Zero-point energy of ¹⁴N¹⁹F from local energies

The ³Σ⁻ state of ¹⁴N¹⁹F, not rotating and with electron spin ignored, is modelled in cm⁻¹ on the whole line by

H = −10.12 d²/dx² + V, V = 32450y² − 200y³ + 2600y⁴, y = 1 − e⁻ˣ < 1.

Here x = 2.2(r − 1.321) for a bond length r in Å, and the reduced mass 8.0613 u gives the kinetic coefficient K = 10.12. V was fitted to CCSD(T)/def2-TZVPP energies from 1.12 to 1.70 Å (rms error 3 cm⁻¹ about its unrounded minimum) and made to keep a single well outside that range; the rounded numbers define H.

Enclose the lowest eigenvalue E₀, and test the spectroscopic formulas for ¹⁴N¹⁹F against it. All claims are about this model, not about experiment.

Bounds, including any figure marked "at least", are rounded outwards (lower ones down, upper ones up). Slacks and percentages come from the printed numbers.

Expanding, V = 32450(x² − 1.006x³ + 0.6727x⁴ + …). Perturbation theory then gives levels Y₀₀ + ωₑ(v + ½) − ωₑxₑ(v + ½)², with ωₑ = 2√(10.12·32450) = 1146.11343, ωₑxₑ = 8.99801 and Dunham's constant Y₀₀ = 0.31178.

A Morse curve D(y − η)² has levels (2v + 1)√(KD)(1 − η) − K(v + ½)². With D = 32490 and η = 2.6×10⁻⁵, V minus that curve is about −2.196×10⁻⁵ + 1.689y − 40y² − 200y³ + 2600y⁴, which is at least −0.19 (lowest at y = −0.075). So

E₀ ≥ √(10.12·32490)·0.999974 − 10.12/4 − 0.19 ≥ 570.67.

For A = d/dx + W(y), H = K A†A + U with U = V − KW² + K(1 − y)dW/dy, so E₀ ≥ min U. A linear W repeats the Morse comparison. A term wy² in W would cancel the −200y³ at w ≈ −0.174, and keeps U bounded below for |w| < √(2600/10.12) = 16.0. Take

W = −0.5031 + 56.67y − 0.18y²,
U ≈ 570.939 − 0.0875y − 48.46y² + 6.46y³ + 2600y⁴.

U has minima 570.716 at y = −0.097 and 570.710 at y = 0.096, so E₀ ≥ 570.71. That removes 9.0% of the Morse bound's slack. It is still 0.40 under the best upper bound below, 571.113792. In an uncertified grid solution the discarded K⟨A†A⟩ accounts for 0.00076 cm⁻¹, and the rest is the mean of U above the bound.

From above, take φ = exp(−56.2x − 56.7e⁻ˣ). Integrating by parts, 113.4⟨yⁿ⁺¹⟩ = (1 − n)⟨yⁿ⟩ + n⟨yⁿ⁻¹⟩, so ⟨y⟩ = 0.008818, ⟨y²⟩ = 0.00881834215, ⟨y³⟩ = 7.7763×10⁻⁵ and ⟨y⁴⟩ = 0.000231918. The kinetic energy is 10.12·56.2/2, and

E₀ ≤ ⟨H⟩ ≈ 284.372000 + 286.155203 − 0.015553 + 0.602987, at most 571.11464.

The local energy Hφ/φ ≈ 571.27 − 84.69y² − 200y³ + 2600y⁴ has variance σ² = 2.5863. Also V ≥ 32600y² − 4, which puts E₁ above 1696. Temple's inequality, E₀ ≥ ⟨H⟩ − σ²/(E₁ − ⟨H⟩), then lowers ⟨H⟩ by 2.5863/(1696 − 571.11464) ≈ 0.002299, to E₀ ≥ 571.11233.

Now multiply φ by a polynomial F(y). Any positive ψ gives Barta's bound E₀ ≥ min Hψ/ψ, which is the factorization with W = −ψ′/ψ; a linear program chooses F for it. Temple's bound uses the F of lowest energy (Ritz's). Each slack is the distance below 571.113792, relative to the anharmonic shift |E₀ − ωₑ/2| = 1.94.

degree ≤ | Barta | slack | Temple | slack | Ritz (upper) | time
0 | 569.9 | 63% | 571.11233 | 0.075% | 571.11464 | 100 ms
2 | 570.66 | 23% | 571.11280 | 0.051% | 571.11409 | 400 ms
4 | 570.74 | 19% | 571.113765 | 0.0014% | 571.113798 | 500 ms
6 | 571.1048 | 0.46% | 571.113791 | 5.2×10⁻⁵% | 571.113792 | 600 ms
8 | 571.11302 | 0.040% | 571.113791 | 5.2×10⁻⁵% | 571.113792 | 1.1 s

Barta's certificate for degree ≤ 4 is F = 1 + 0.0035y + 0.018y² + 0.085y³ + 0.02y⁴. Its local energy dips to 570.741 at y = −0.097 and 570.742 at y = 0.086, while φ has an rms width of 0.093 in y. Sturm's theorem shows that neither F nor (H − 570.74)(Fφ)/φ has a root with y ≤ 1.

Barta's bound passes Temple's for φ alone at degree 8. For ¹⁴N¹⁹F the best enclosure is 571.113791 ≤ E₀ ≤ 571.113792 cm⁻¹. Hence ωₑ/2 = 573.06 is too high by at least 1.9, ωₑ/2 − ωₑxₑ/4 = 570.807 is too low by at least 0.30 and ωₑ/2 − ωₑxₑ/4 + Y₀₀ = 571.11899 is too high by at least 0.0051.

Gaps and ratios use the printed bounds unless stated. Intermediate decimals and uncertified values are each rounded from full precision. The final lower bound is the table's at degree 6, and the worked certificates are lower rungs.